Magnetization curves of an Ising model on the compressed body-centred tetragonal lattice, with J₁, J₂, J₃, J₄ and J₆

The infinite compressed body-centred tetragonal lattice consists of the integer points (x, y, z) with all three coordinates even or all odd, with metric R² = 2x² + 2y² + z². Each site has a spin σ = ±1, and H = Σ J σᵢσⱼ, counting each pair once, with couplings labelled by symmetry class.

class | R² | example | pairs per site
1 | 4 | (0,0,0) to (0,0,2) | 1
2 | 5 | (0,0,0) to (1,1,1) | 4
3 | 8 | (0,0,0) to (2,0,0) | 2
4 | 12 | (0,0,0) to (2,0,2) | 4
6 | 16 | (0,0,0) to (2,2,0), Δz = 0 | 2

Bound the least energy per site E₀ at each magnetization M from 0 to 1, for (J₁, J₂, J₃, J₄, J₆) = (−4, 3, 2, 2, 2), (20, 15, −14, 7, 14), (20, 19, 12, 3, −5), (4, 3, 1, −1, 2) and (12, 1, −4, 3, 4).

With spatial averages M = ⟨σ⟩ and C = ⟨σᵢσⱼ⟩, the energy per site is E = J₁C₁ + 4J₂C₂ + 2J₃C₃ + 4J₄C₄ + 2J₆C₆. An inequality that holds in every state of a small cluster can be averaged over all the cluster's symmetry images. That makes it a linear constraint on these moments in any configuration, periodic or not. Below, a, b, c, … are the values on a cluster's sites, in order, and brackets give the classes of their pairs. Coexisting domains of two structures attain the chord between their points (M, E). Kanamori's method proves a chord to be E₀ by writing E minus the chord as a sum of nonnegative terms.

For (−4, 3, 2, 2, 2), E = −4C₁ + 12C₂ + 4C₃ + 8C₄ + 4C₆. A search of periodic cells suggests these structures, with moments (M, C₁, C₂, C₃, C₄, C₆):
I: σ = −1 only where x − y ≡ 0 mod 4 (2-site cell); (0, 1, 0, −1, −1, 1); E = −12
II: σ = −1 only where 2x + y ≡ 0, 2 mod 5 (5-site cell); (1/5, 1, −1/5, −1/5, −1/5, −1/5); E = −48/5
III: σ = −1 only where 2x + y ≡ 0, 1 mod 6 (6-site cell); (1/3, 1, 0, −1/3, −1/3, 1/3); E = −20/3
IV: σ = −1 only where 3x − y ≡ 0 mod 8 (4-site cell); (1/2, 1, 0, 0, 0, 1/2); E = −2
V: σ = −1 only where 2x + y ≡ 0 mod 5 (5-site cell); (3/5, 1, 1/5, 1/5, 1/5, 1/5); E = 8/5
VI: σ = +1 everywhere; (1, 1, 1, 1, 1, 1); E = 24

On the right triangle a (0,0,0), b (2,0,0), c (0,0,2) [ac in class 1; ab in 3; bc in 4], ⟨(b+c−a)²⟩ = 3 − 2C₁ − 2C₃ + 2C₄ ≥ 1, as the sum is odd, so L₁ = 1 − C₁ − C₃ + C₄ ≥ 0.
On the square a (0,0,0), b (2,0,0), c (0,2,0), d (2,2,0) [ab, ac, bd, cd in 3; ad, bc in 6], ⟨(a+b+c+d−1)²⟩ = 5 − 8M + 8C₃ + 4C₆ ≥ 1, so L₂ = 1 − 2M + 2C₃ + C₆ ≥ 0.
On the tetrahedron a (0,0,0), b (2,0,0), c (1,−1,1), d (1,1,1) [ac, ad, bc, bd in 2; ab, cd in 3], ⟨(a+b+c+d−1)²⟩ = 5 − 8M + 8C₂ + 4C₃ ≥ 1, so L₃ = 1 − 2M + 2C₂ + C₃ ≥ 0.
On a (0,0,0), b (2,2,0), c (1,1,1), d (2,0,2), e (0,2,2) [ac, bc, cd, ce in 2; ad, ae, bd, be in 4; ab, de in 6], ⟨(a+b+c+d+e)²⟩ = 5 + 8C₂ + 8C₄ + 4C₆ ≥ 1, so L₄ = 1 + 2C₂ + 2C₄ + C₆ ≥ 0.
Chord I–II is exact, as E − (12M − 12) = 4L₁ + 2L₂ + 4L₃ + 2L₄ ≥ 0.
On the sites of L₄, ⟨(a+b+c+d+e−2)²⟩ = 9 − 20M + 8C₂ + 8C₄ + 4C₆ ≥ 1, so L₅ = 2 − 5M + 2C₂ + 2C₄ + C₆ ≥ 0.
Chord II–III is exact, as E − (22M − 14) = 4L₁ + 2L₂ + 4L₃ + 2L₅ ≥ 0.
On (0,0,0), (2,0,0) [in class 3], L₆ = ⟨(1−a)(1−b)⟩ = 1 − 2M + C₃ ≥ 0.
Chord III–IV is exact, as E − (28M − 16) = 2L₃ + 4L₅ + 2L₆ + 4(1 − C₁) ≥ 0.
On (0,0,0), (1,1,1) [in class 2], L₇ = ⟨(1−a)(1−b)⟩ = 1 − 2M + C₂ ≥ 0.
Chord IV–V is exact, as E − (36M − 20) = 4L₅ + 4L₆ + 4L₇ + 4(1 − C₁) ≥ 0.
On (0,0,0), (2,2,0) [in class 6], L₈ = ⟨(1−a)(1−b)⟩ = 1 − 2M + C₆ ≥ 0.
On (0,0,0), (2,0,2) [in class 4], L₉ = ⟨(1−a)(1−b)⟩ = 1 − 2M + C₄ ≥ 0.
Chord V–VI is exact, as E − (56M − 32) = 4L₆ + 12L₇ + 4L₈ + 8L₉ + 4(1 − C₁) ≥ 0.

So in a field, with energy E − hM, M = 0 for 0 < h < 12, M = 1/5 for 12 < h < 22, M = 1/3 for 22 < h < 28, M = 1/2 for 28 < h < 36, M = 3/5 for 36 < h < 56 and M = 1 for h > 56. A linear program at fixed M also bounds E₀, starting from the range that the one-site moment leaves each term alone (Fréchet's inequalities). The table gives its bound at the M of I, II, III, IV and V as larger clusters are admitted, and the worst gap there, relative to the 12 by which I beats a random arrangement with the same M, which has E = 0.

M | 0 | 1/5 | 1/3 | 1/2 | 3/5 | gap
each term alone (Fréchet) | −32 | −104/5 | −40/3 | −4 | 8/5 | 167%
plus L on ≤ 3 sites | −32 | −104/5 | −40/3 | −4 | 8/5 | 167%
plus L on ≤ 4 sites | −18 | −62/5 | −26/3 | −4 | 8/5 | 50%
plus L on ≤ 5 sites | −12 | −48/5 | −20/3 | −2 | 8/5 | 0

For (20, 15, −14, 7, 14), E = 20C₁ + 60C₂ − 28C₃ + 28C₄ + 28C₆. The candidates are:
VII: σ = −1 only where x − z ≡ 0 mod 4 (2-site cell); (0, −1, 0, 0, 0, −1); E = −48
VIII: σ = −1 only where 2x + z ≡ 0, 1 mod 5 (5-site cell); (1/5, −3/5, −1/5, 3/5, −2/5, 1/5); E = −232/5
IX: σ = −1 only where z ≡ 0 mod 3 (3-site cell); (1/3, −1/3, −1/3, 1, −1/3, 1); E = −36
X: σ = −1 only where 2x + z ≡ 0 mod 5 (5-site cell); (3/5, 1/5, 1/5, 3/5, 1/5, 1/5); E = 52/5
VI: M = 1, E = 108

On (0,0,0), (0,0,2) [in class 1], L₁₀ = ⟨(1−a)(1−b)⟩ = 1 − 2M + C₁ ≥ 0.
On (0,0,0), (2,0,0), (0,2,0) [ab, ac in 3; bc in 6], (b+c−a)² ≥ 1 gives L₁₁ = 1 − 2C₃ + C₆ ≥ 0.
On (0,0,0), (1,1,1), (0,0,2) [ac in 1; ab, bc in 2], (a+b+c)² ≥ 1 gives L₁₂ = 1 + C₁ + 2C₂ ≥ 0.
Chord VII–VIII is exact, as E − (8M − 48) = 14L₄ + 4L₁₀ + 14L₁₁ + 16L₁₂ ≥ 0.
Chord VIII–IX is exact, as E − (78M − 62) = 14L₅ + 4L₁₀ + 14L₁₁ + 16L₁₂ ≥ 0.
Chord IX–X is exact, as E − (174M − 94) = 14L₅ + 32L₇ + 20L₁₀ + 14L₁₁ ≥ 0.
Chord X–VI is exact, as E − (244M − 136) = 60L₇ + 14L₈ + 28L₉ + 20L₁₀ + 14L₁₁ ≥ 0.
So M = 0 for 0 < h < 8, M = 1/5 for 8 < h < 78, M = 1/3 for 78 < h < 174, M = 3/5 for 174 < h < 244 and M = 1 for h > 244. At M = 1/5 the linear program's bound, with Fréchet's inequalities always kept, drops from −232/5 to −344/5 without L₁₁ and −296/5 without L₁₂. No other single L matters there.

For (20, 19, 12, 3, −5), E = 20C₁ + 76C₂ + 24C₃ + 12C₄ − 10C₆. The candidates are:
XI: σ = −1 only where x + y + z ≡ 0, 1 mod 4 (4-site cell); (0, −1, 0, −1, 1, 1); E = −42
IX: M = 1/3, E = −22
XII: σ = −1 only where x + y + z ≡ 0 mod 4 (4-site cell); (1/2, 0, 0, 0, 1, 1); E = 2
XIII: σ = −1 only where 3x + 3y + 2z ≡ 0 mod 12 (6-site cell); (2/3, 1/3, 1/3, 1/3, 1/3, 1); E = 34
VI: M = 1, E = 122

On the tetrahedron a (1,1,−1), b (0,0,0), c (2,0,0), d (1,1,1) [ad in 1; ab, ac, bd, cd in 2; bc in 3], ⟨(a+b+c+d−1)²⟩ = 5 − 8M + 2C₁ + 8C₂ + 2C₃ ≥ 1, so L₁₃ = 2 − 4M + C₁ + 4C₂ + C₃ ≥ 0.
On the octahedron a (0,0,0), b (2,0,0), c (1,−1,1), d (1,1,1), e (0,0,2), f (2,0,2) [ae, bf in 1; ac, ad, bc, bd, ce, cf, de, df in 2; ab, cd, ef in 3; af, be in 4], ⟨(a+b+c+d+e+f−1)²⟩ = 7 − 12M + 4C₁ + 16C₂ + 6C₃ + 4C₄ ≥ 1, so L₁₄ = 3 − 6M + 2C₁ + 8C₂ + 3C₃ + 2C₄ ≥ 0.
Chord XI–IX is exact, as E − (60M − 42) = 2L₁₂ + 6L₁₃ + 6L₁₄ + 10(1 − C₆) ≥ 0.
On the sites of L₁₄, ⟨(a+b+c+d+e+f−3)²⟩ = 15 − 36M + 4C₁ + 16C₂ + 6C₃ + 4C₄ ≥ 1, so L₁₅ = 7 − 18M + 2C₁ + 8C₂ + 3C₃ + 2C₄ ≥ 0.
Chord IX–XII is exact, as E − (144M − 70) = 4L₇ + 2L₁₀ + 6L₁₃ + 6L₁₅ + 10(1 − C₆) ≥ 0.
Chord XII–XIII is exact, as E − (192M − 94) = 6L₆ + 28L₇ + 8L₁₀ + 6L₁₅ + 10(1 − C₆) ≥ 0.
Chord XIII–VI is exact, as E − (264M − 142) = 24L₆ + 76L₇ + 12L₉ + 20L₁₀ + 10(1 − C₆) ≥ 0.
So M = 0 for 0 < h < 60, M = 1/3 for 60 < h < 144, M = 1/2 for 144 < h < 192, M = 2/3 for 192 < h < 264 and M = 1 for h > 264. At M = 0 the linear program's bound drops from −42 to −44 without L₁₂ and −66 without L₁₄. No other single L matters there.

For (4, 3, 1, −1, 2), E = 4C₁ + 12C₂ + 2C₃ − 4C₄ + 4C₆. The candidates are:
VII: M = 0, E = −8
XIV: σ = −1 only where 3x + 2y + 3z ≡ 0, 4 mod 12 (6-site cell); (1/3, −1/3, 0, 0, 1/3, −1/3); E = −4
XV: σ = −1 only at (0,0,0), with periods (0,2,0), (2,0,2), (2,0,−2) (4-site cell); (1/2, 0, 0, 1/2, 1/2, 0); E = −1
XVI: σ = −1 only where 3x + 2y + 3z ≡ 0 mod 12 (6-site cell); (2/3, 1/3, 1/3, 1/3, 2/3, 1/3); E = 14/3
VI: M = 1, E = 18

On (2,0,0), (0,2,0), (0,0,2) [ac, bc in 4; ab in 6], (a+b−c)² ≥ 1 gives L₁₆ = 1 − 2C₄ + C₆ ≥ 0.
On the rhombus a (0,0,0), b (−1,−1,1), c (1,1,1), d (0,0,2) [ad in 1; ab, ac, bd, cd in 2; bc in 6], ⟨(a+b+c+d−1)²⟩ = 5 − 8M + 2C₁ + 8C₂ + 2C₆ ≥ 1, so L₁₇ = 2 − 4M + C₁ + 4C₂ + C₆ ≥ 0.
On the octahedron a (1,1,−1), b (0,0,0), c (2,0,0), d (0,2,0), e (2,2,0), f (1,1,1) [af in 1; ab, ac, ad, ae, bf, cf, df, ef in 2; bc, bd, ce, de in 3; be, cd in 6], ⟨(a+b+c+d+e+f−1)²⟩ = 7 − 12M + 2C₁ + 16C₂ + 8C₃ + 4C₆ ≥ 1, so L₁₈ = 3 − 6M + C₁ + 8C₂ + 4C₃ + 2C₆ ≥ 0.
On a (1,1,−1), b (0,0,0), c (2,0,0), d (0,2,0), e (2,2,0), f (1,1,1), g (0,0,2), k (2,2,2), add these lines, whose means follow the arrows:
  −(b + c + d + e) − 2(a + f) → −8M
  2af + bg + ek → 4C₁
  ab + ac + ad + ae + bf + cf + df + ef → 8C₂
  −(cg + ck + dg + dk) → −4C₄
  cd + gk → 2C₆
Over 2⁸ states the least sum is −6, so L₁₉ = 3 − 4M + 2C₁ + 4C₂ − 2C₄ + C₆ ≥ 0.
Chord VII–XIV is exact, as E − (12M − 8) = (1/2)L₈ + (1/2)L₁₆ + (1/2)L₁₇ + (1/2)L₁₈ + (3/2)L₁₉ ≥ 0.
On the sites of L₁₈, ⟨(a+b+c+d+e+f−3)²⟩ = 15 − 36M + 2C₁ + 16C₂ + 8C₃ + 4C₆ ≥ 1, so L₂₀ = 7 − 18M + C₁ + 8C₂ + 4C₃ + 2C₆ ≥ 0.
Chord XIV–XV is exact, as E − (18M − 10) = (1/2)L₈ + (1/2)L₁₆ + (1/2)L₁₇ + (3/2)L₁₉ + (1/2)L₂₀ ≥ 0.
Chord XV–XVI is exact, as E − (34M − 18) = 8L₇ + L₈ + (7/2)L₁₀ + 2L₁₆ + (1/2)L₂₀ ≥ 0.
Chord XVI–VI is exact, as E − (40M − 22) = 2L₆ + 12L₇ + 2L₈ + 4L₁₀ + 2L₁₆ ≥ 0.
So M = 0 for 0 < h < 12, M = 1/3 for 12 < h < 18, M = 1/2 for 18 < h < 34, M = 2/3 for 34 < h < 40 and M = 1 for h > 40. At M = 0 the linear program's bound drops from −8 to −26/3 without L₁₆ and −42/5 without L₁₈. No other single L matters there.

For (12, 1, −4, 3, 4), E = 12C₁ + 4C₂ − 8C₃ + 12C₄ + 8C₆. The candidates are:
XVII: σ = −1 only where z ≡ 0, 1 mod 4 (4-site cell); (0, −1, 0, 1, −1, 1); E = −24
XVIII: σ = −1 only where y − 3z ≡ 0, 2 mod 12 (6-site cell); (1/3, −1/3, 0, 2/3, −1/3, 1/3); E = −32/3
XIX: σ = −1 only where 2x + z ≡ 0, 1 mod 8 (8-site cell); (1/2, 0, 1/4, 1/2, 0, 0); E = −3
X: M = 3/5, E = 12/5
VI: M = 1, E = 28

On the tetrahedron a (0,0,0), b (2,2,0), c (2,0,2), d (0,2,2) [ac, ad, bc, bd in 4; ab, cd in 6], ⟨(a+b+c+d−1)²⟩ = 5 − 8M + 8C₄ + 4C₆ ≥ 1, so L₂₁ = 1 − 2M + 2C₄ + C₆ ≥ 0.
On a (0,0,−2), b (2,0,−2), c (0,2,−2), d (2,2,−2), e (1,1,−1), f (0,0,0), g (2,0,0), k (0,2,0), l (2,2,0), m (1,1,1), o (0,0,2), p (2,0,2), r (0,2,2), s (2,2,2), t (1,1,3), u (0,0,4), v (2,0,4), w (0,2,4), β (2,2,4), add:
  −(a + b + c + d + u + v + w + β) − 2(e + t) − 4(f + g + k + l + m + o + p + r + s) → −48M
  2(em + mt) → 4C₁
  ae + be + ce + de + ef + eg + ek + el + fm + gm + km + lm + mo + mp + mr + ms + ot + pt + rt + st + tu + tv + tw + tβ → 24C₂
  2(fp + fr + go + gs + ko + ks + lp + lr) + ag + ak + bf + bl + cf + cl + dg + dk + ov + ow + pu + pβ + ru + rβ + sv + sw → 32C₄
  2(fl + gk + os + pr) → 8C₆
Over 2¹⁹ states the least sum is −28, so L₂₂ = 7 − 12M + C₁ + 6C₂ + 8C₄ + 2C₆ ≥ 0.
On the sites of L₂₂, add:
  −4(a + b + c + d + m + u + v + w + β) − 6(e + f + g + k + l + o + p + r + s + t) → −96M
  2(em + mt) → 4C₁
  2(ae + be + ce + de + tu + tv + tw + tβ) + ef + eg + ek + el + fm + gm + km + lm + mo + mp + mr + ms + ot + pt + rt + st → 32C₂
  2(ag + ak + bf + bl + cf + cl + dg + dk + fp + fr + go + gs + ko + ks + lp + lr + ov + ow + pu + pβ + ru + rβ + sv + sw) → 48C₄
  2(ad + bc + fl + gk + os + pr + uβ + vw) → 16C₆
Over 2¹⁹ states the least sum is −44, so L₂₃ = 11 − 24M + C₁ + 8C₂ + 12C₄ + 4C₆ ≥ 0.
Chord XVII–XVIII is not proved: E − (40M − 316/13) = (20/13)L₉ + (148/13)L₁₀ + 4L₁₁ + (32/13)L₂₁ + (6/13)L₂₂ + (2/13)L₂₃ ≥ 0 falls 4/13 short, at moments (3/13, −7/13, −1/13, 10/13, −7/13, 7/13) for which no structure was found.
Chord XVIII–XIX is exact, as E − (46M − 26) = 2L₅ + 4L₉ + 12L₁₀ + 4L₁₁ + 2L₂₁ ≥ 0.
Chord XIX–X is exact, as E − (54M − 30) = 2L₅ + 2L₈ + 8L₉ + 12L₁₀ + 4L₁₁ ≥ 0.
Chord X–VI is exact, as E − (64M − 36) = 4L₇ + 4L₈ + 12L₉ + 12L₁₀ + 4L₁₁ ≥ 0.
So M = 1/2 for 46 < h < 54, M = 3/5 for 54 < h < 64 and M = 1 for h > 64. This leaves out the structures next to an unproved chord. At M = 0 the linear program's bound drops from −24 to −28 without L₁₁ and −28 without L₂₁. No other single L matters there.

The searches whose results were kept took 4 s.